A ladder of bounds on the lowest ¹Σ⁺, ³Σ⁺ and ³Π levels of two electrons on charges 5/2 and 1 at R = 0.6 bohr

Two electrons move in the continuum around fixed point charges: X(1) and X(2) are a distance R apart, where R = 0.6. In atomic units Ĥ = h₁ + h₂ + 1/r₁₂, with h = −∇²/2 − (5/2)/r_X(1) − 1/r_X(2). Energies omit the Coulomb energy among the centres, (5/2)/0.6 ≈ 4.167. The point group is C∞v, of whose rotations about the z axis only multiples of 45° are used to sort the states. In each of the sectors ¹Σ⁺ (totally symmetric), ³Σ⁺ and ³Π (transforming like x), the levels are E₀ ≤ E₁ ≤ …, with each multiplet counted once. Enclose E₀.

Bounds are rounded outwards (lower ones and ρ down, upper ones up). Percentage gaps come from the printed numbers.

The simplest bound unites the centres. With the hydrogen-like g_A = −∇²/2 − 3.5/r_A, h = (5/7)g_X(1) + (2/7)g_X(2), so dropping the repulsion and filling each g's shells gives at least −12.25 for singlets (1s²) and −7.65625 for triplets (1s 2s). The states of h below −0.32 are counted by the eigenvalues above 1 of its Birman–Schwinger kernel. Expanding that in 1300 Sturmians, with a bound on the rest, shows that eigenvalue number 31 is at most 0.894, so there are only 30: 10×σ + 6×π + 3×δ + φ. Gaussian orbitals |i⟩ approximate those, and 5×σ + 3×π + δ more allow for correlation. Bounds on their residuals prove h ≥ Σ eᵢ|i⟩⟨i| − 0.32(1 − P), where P projects on all 43. These are the main ones used below, with their radius about the centre of charge, their mean inverse distance from each kind of centre (which shows where they sit) and their e:

orbital | √⟨r²⟩ | ⟨1/r_X(1)⟩ | ⟨1/r_X(2)⟩ | e
1σ | 0.628 | 2.62 | 1.74 | −4.715
2σ | 1.43 | 0.99 | 1.13 | −1.689
1π | 1.65 | 0.81 | 0.77 | −1.461
3σ | 2.11 | 0.75 | 0.62 | −1.334
4σ | 3.6 | 0.42 | 0.45 | −0.723
5σ | 3.2 | 0.40 | 0.40 | −0.689
2π | 3.2 | 0.39 | 0.39 | −0.685
3π | 4.0 | 0.37 | 0.36 | −0.660
4π | 6.4 | 0.22 | 0.22 | −0.385

¹Σ⁺ has 15·16/2 (σ⊗σ) + 9·10/2 (π⊗π) + 4·5/2 (δ⊗δ) + 1·2/2 (φ⊗φ) = 176 configurations. ³Σ⁺ has 15·14/2 (σ⊗σ) + 9·8/2 (π⊗π) + 4·3/2 (δ⊗δ) = 147 configurations. ³Π has 15·9 (σ⊗π) + 9·4 (π⊗δ) + 4·1 (δ⊗φ) = 175 configurations. Without repulsion a configuration has its bare energy, the sum of its e. A state with an electron outside P is only known to lie above −4.715 − 0.32 = −5.035, a ceiling on every bound from these orbitals. Bazley's projection restores part of the repulsion: by Cauchy–Schwarz, 1/r₁₂ is at least the operator that is (Q r₁₂ Q)⁻¹ on a set Q of configurations and 0 elsewhere, so that replacement lowers every level.

Alone in Q, a configuration is lifted by 1/⟨r₁₂⟩, which is less than its true ⟨1/r₁₂⟩, while the others stay at their bare energies. The lowest few are:

sector | configuration | bare | ⟨r₁₂⟩ | bare + 1/⟨r₁₂⟩ | ⟨1/r₁₂⟩
¹Σ⁺ | (1σ)² | −4.715 − 4.715 = −9.430 | 0.7947 | −8.17 | 1.69
¹Σ⁺ | 1σ 2σ | −4.715 − 1.689 = −6.404 | 1.344 | −5.66 | 1.03
¹Σ⁺ | 1σ 3σ | −4.715 − 1.334 = −6.049 | 2.009 | −5.55 | 0.700
¹Σ⁺ | 1σ 4σ | −4.715 − 0.723 = −5.438 | 3.424 | −5.15 | 0.420
³Σ⁺ | 1σ 2σ | −4.715 − 1.689 = −6.404 | 1.525 | −5.75 | 0.785
³Σ⁺ | 1σ 3σ | −4.715 − 1.334 = −6.049 | 2.047 | −5.56 | 0.573
³Σ⁺ | 1σ 4σ | −4.715 − 0.723 = −5.438 | 3.447 | −5.15 | 0.370
³Σ⁺ | 1σ 5σ | −4.715 − 0.689 = −5.404 | 3.014 | −5.07 | 0.393
³Π | 1σ 1π | −4.715 − 1.461 = −6.176 | 1.676 | −5.58 | 0.715
³Π | 1σ 2π | −4.715 − 0.685 = −5.400 | 3.039 | −5.07 | 0.389
³Π | 1σ 3π | −4.715 − 0.660 = −5.375 | 3.744 | −5.11 | 0.344
³Π | 1σ 4π | −4.715 − 0.385 = −5.100 | 6.008 | −4.93 | 0.218

With Q made of all configurations of the lowest orbitals (36 s in all), each sector's first two levels are bounded as follows:

orbitals | size of Q in ¹Σ⁺ | E₀ ≥ | E₁ ≥ | size of Q in ³Σ⁺ | E₀ ≥ | E₁ ≥ | size of Q in ³Π | E₀ ≥ | E₁ ≥
1 | 1 | −8.172 | −6.404 | 0 | −6.404 | −6.049 | 0 | −6.176 | −5.400
2 | 3 | −8.161 | −6.049 | 1 | −6.049 | −5.749 | 0 | −6.176 | −5.400
4 | 4 | −8.156 | −6.049 | 1 | −6.049 | −5.749 | 2 | −5.579 | −5.400
5 | 7 | −8.128 | −5.655 | 3 | −5.743 | −5.558 | 3 | −5.575 | −5.400
7 | 16 | −8.125 | −5.639 | 10 | −5.731 | −5.556 | 5 | −5.574 | −5.400
13 | 22 | −8.122 | −5.637 | 13 | −5.730 | −5.555 | 18 | −5.562 | −5.100
17 | 52 | −8.114 | −5.632 | 39 | −5.726 | −5.546 | 30 | −5.562 | −5.100
30 | 83 | −8.111 | −5.631 | 63 | −5.725 | −5.543 | 81 | −5.558 | −5.085
36 | 117 | −8.072 | −5.612 | 93 | −5.709 | −5.530 | 116 | −5.544 | −5.077
43 | 176 | −7.940 | −5.567 | 147 | −5.685 | −5.519 | 175 | −5.527 | −5.072

For a normalized ψ of K symmetrized correlated Gaussians, λ = ⟨Ĥ⟩ is an upper bound and r = (Ĥ − λ)ψ is the residual. If λ < ρ ≤ E₁, then (Ĥ − E₀)(Ĥ − ρ) ≥ 0, which gives Temple's E₀ ≥ λ − ‖r‖²/(ρ − λ). Even with half its kinetic energy, h is certified to stay above −8.1. So with T the electrons' kinetic energy and any s > 0, Ĥ + c ≥ (T + s)/2 for c = 16.2 + s/2. Dividing the product by Ĥ + c discounts the residual's short wavelengths, and gives the weighted bound E₀ ≥ λ − μ(ρ + c)/(ρ − λ) for a certified μ ≥ 2⟨r|(T + s)⁻¹|r⟩. Both norms are rounded up far enough to cover the rounding of λ.

¹Σ⁺ has ρ = −5.567, s = 5 and c = 18.7:

K | λ | ‖r‖² | μ | Temple's bound | weighted bound | seconds
4 | −7.811 | 13.6 | 0.110 | −13.88 | −8.455 | 0.3
8 | −7.849 | 9.73 | 0.0358 | −12.12 | −8.056 | 0.6
16 | −7.8628 | 4.34 | 0.00586 | −9.76 | −7.8964 | 1.1
32 | −7.86497 | 1.90 | 0.000694 | −8.692 | −7.86894 | 2.6
64 | −7.865232 | 0.707 | 5.31×10⁻⁵ | −8.173 | −7.865536 | 6.1
128 | −7.8652509 | 0.250 | 3.89×10⁻⁶ | −7.975 | −7.8652732 | 17
256 | −7.86525220 | 0.154 | 5.53×10⁻⁷ | −7.9323 | −7.86525537 | 50

In the last row ρ − λ = 2.29825220, so the weighted bound subtracts 5.53×10⁻⁷·13.133/2.29825220 ≤ 0.00000317.

³Σ⁺ has ρ = −5.519, s = 5 and c = 18.7:

K | λ | ‖r‖² | μ | Temple's bound | weighted bound | seconds
4 | −5.512 | 9.18 | 0.0581 | no bound | no bound | 0.2
8 | −5.618 | 8.27 | 0.0915 | −89.2 | −17.801 | 0.5
16 | −5.666 | 5.15 | 0.0238 | −40.8 | −7.801 | 1.1
32 | −5.6759 | 2.37 | 0.00375 | −20.8 | −5.9910 | 2.4
64 | −5.6775 | 0.945 | 0.000382 | −11.64 | −5.7093 | 5.2
128 | −5.67767 | 0.321 | 3.44×10⁻⁵ | −7.71 | −5.68053 | 13
256 | −5.677689 | 0.178 | 5.17×10⁻⁶ | −6.80 | −5.678119 | 44

In the last row ρ − λ = 0.158689, so the weighted bound subtracts 5.17×10⁻⁶·13.181/0.158689 ≤ 0.000430.

³Π has ρ = −5.072, s = 5 and c = 18.7 (its Gaussians also reach ³Φ, which Bazley's bound puts above −5.035):

K | λ | ‖r‖² | μ | Temple's bound | weighted bound | seconds
4 | −5.460 | 9.51 | 0.107 | −30.0 | −9.219 | 0.3
8 | −5.508 | 5.26 | 0.0254 | −17.6 | −6.302 | 0.7
16 | −5.5190 | 2.71 | 0.00438 | −11.59 | −5.6526 | 1.4
32 | −5.5209 | 1.10 | 0.000481 | −7.98 | −5.5356 | 3.0
64 | −5.52118 | 0.360 | 7.65×10⁻⁵ | −6.323 | −5.52351 | 7.1
128 | −5.521205 | 0.309 | 2.14×10⁻⁵ | −6.210 | −5.521855 | 18
256 | −5.521211 | 0.177 | 4.93×10⁻⁶ | −5.916 | −5.521361 | 63

In the last row ρ − λ = 0.449211, so the weighted bound subtracts 4.93×10⁻⁶·13.628/0.449211 ≤ 0.000150.

Here are the lower bounds together. In brackets is each one's gap to the best upper bound, relative to the ionization energy (the ion's ground energy, from a separate trial function, less this level's upper bound: −4.714 + 7.865 = 3.151 for ¹Σ⁺, −4.714 + 5.677 = 0.963 for ³Σ⁺, −4.714 + 5.521 = 0.807 for ³Π).

method | ¹Σ⁺ | ³Σ⁺ | ³Π
united centres | −12.25 (139%) | −7.657 (206%) | −7.657 (265%)
bare | −9.430 (50%) | −6.404 (75%) | −6.176 (81%)
Bazley, one configuration | −8.172 (9.7%) | −6.049 (39%) | −5.580 (7.3%)
Bazley, 43 orbitals | −7.940 (2.4%) | −5.685 (0.76%) | −5.527 (0.72%)
Temple | −7.9323 (2.1%) | −6.80 (117%) | −5.916 (49%)
weighted | −7.86525537 (0.00010%) | −5.678119 (0.045%) | −5.521361 (0.019%)
E₀ ∈ | [−7.86525537, −7.86525220] | [−5.678119, −5.677689] | [−5.521361, −5.521211]

³Σ⁺ − ¹Σ⁺ is in [2.18713320, 2.18756637], and the first row whose bound on ³Σ⁺ proves that order is "united centres". ³Π − ¹Σ⁺ is in [2.34389120, 2.34404437], and the first row whose bound on ³Π proves that order is "united centres". Adding at least 4.166 for the centres puts ¹Σ⁺ above −3.700, at least 1.085 above separated centres with two 1s electrons on a charge 5/2 (at most −(5/2 − 5/16)² ≤ −4.785, by a screened 1s² trial function). Adding at least 4.166 for the centres puts ³Σ⁺ above −1.513, at least 2.112 above separated centres with one 1s electron on a charge 5/2 and one 1s electron on a charge 1 (−25/8 − 1/2 = −3.625). The lowest triplet is ³Σ⁺, as the same methods give ³Π ≥ −5.521361, ³Δ ≥ −5.064 and at least −5.035 in every other sector. The last trial functions have these means, which are not bounds (Σ runs over the electrons, and equivalent centres are averaged):

state | kinetic energy | r₁₂ | 1/r₁₂ | Σ1/r_X(1) | Σ1/r_X(2)
¹Σ⁺ | 5.933 | 0.921 | 1.437 | 4.760 | 3.336
³Σ⁺ | 4.788 | 1.84 | 0.658 | 3.402 | 2.617
³Π | 4.348 | 2.07 | 0.587 | 3.241 | 2.353